Young-diagram inequalities for the SU(4) tetramerized chain

For each n ∈ ℤ, the sites aₙ, bₙ, cₙ and dₙ have four states (colours), P swaps two sites, and

H = Σₙ [2 [P(aₙ, bₙ) + P(bₙ, cₙ) + P(cₙ, dₙ)] − P(dₙ, aₙ₊₁)].

Bound the ground-state energy per cell, e, in exact rationals.

Bounds and percentage ranges are rounded outwards (lower ends down, upper ends up). The gap and percentages come from the printed bounds.

Averaged over n, let x = ⟨P(aₙ, bₙ) + P(cₙ, dₙ)⟩/2, y = ⟨P(bₙ, cₙ)⟩ and z = ⟨P(dₙ, aₙ₊₁)⟩, so that e = 4x + 2y − z. A block here is two groups of sites, with one coupling inside each and one between them. The sum P(A) of all swaps in a group equals Σ(column − row) over the boxes of its Young diagram, which has at most four rows and is written by row lengths. The swaps across are P(A; B) = P(A ∪ B) − P(A) − P(B), and α⊗β → γ gives the diagrams of A, B and A ∪ B. A block's lowest level, averaged over its images under the lattice's symmetries, is a linear inequality on the means, and a linear program combines these.

Single bonds give x ≥ −1, y ≥ −1 and z ≤ 1, so e ≥ −4 − 2 − 1 = −7. Such blocks of three, four, five or six gain nothing in x, y and z alone.

All two-group blocks of up to six among seven consecutive sites (ordered a₁, b₁, c₁, d₁, a₂, …), with 15 unknowns, stay at −7.

From above, take products of antisymmetrized blocks. A swap is −1 inside one, and between blocks its mean is the chance of equal colours. Periods of 1, 2 and 3 cells were searched.
- Single sites, repeated every cell: give colour 1 to a₁, d₁, colour 2 to b₁ and colour 3 to c₁. Then x = 0, y = 0 and z = 1, so e ≤ −1.
- Pairs, repeated every two cells: antisymmetrize a₁b₁ in colours {1, 2}, c₁d₁ in colours {3, 4}, a₂b₂ in colours {3, 4} and c₂d₂ in colours {1, 2}. Then x = −1, y = 0 and z = 1/2, so e ≤ −9/2 = −4.5.
- Up to four sites, repeated every cell: antisymmetrize a₁b₁c₁d₁ in a singlet. Then x = −1, y = −1 and z = 1/4, so e ≤ −25/4 = −6.25.

Numerically, weighted clusters of 8 sites certify e ≥ −6.464 (0.4 s for the best cluster tried), and a matrix-product state of bond dimension 32 certifies e ≤ −6.436 (5 s). The gap between the rational bounds −7 and −25/4 is 0.750, about 9.8% of the best upper bound's depth below the infinite-temperature energy of 1.25. By the numerical bounds, the rational lower bound's own error is 71 to 76% of that gap.

The matrix-product state has x = −0.9668, y = −0.9929 and z = 0.5839 (uncertified). Its excess over −7 is the sum of each inequality's slack times its multiplier:

inequality | slack | multiplier | product
x ≥ −1 | 0.0332 | 4 | 0.1328
y ≥ −1 | 0.0071 | 2 | 0.0142
z ≤ 1 | 0.4161 | 1 | 0.4161

These products, from the rounded means, add up to 0.5631.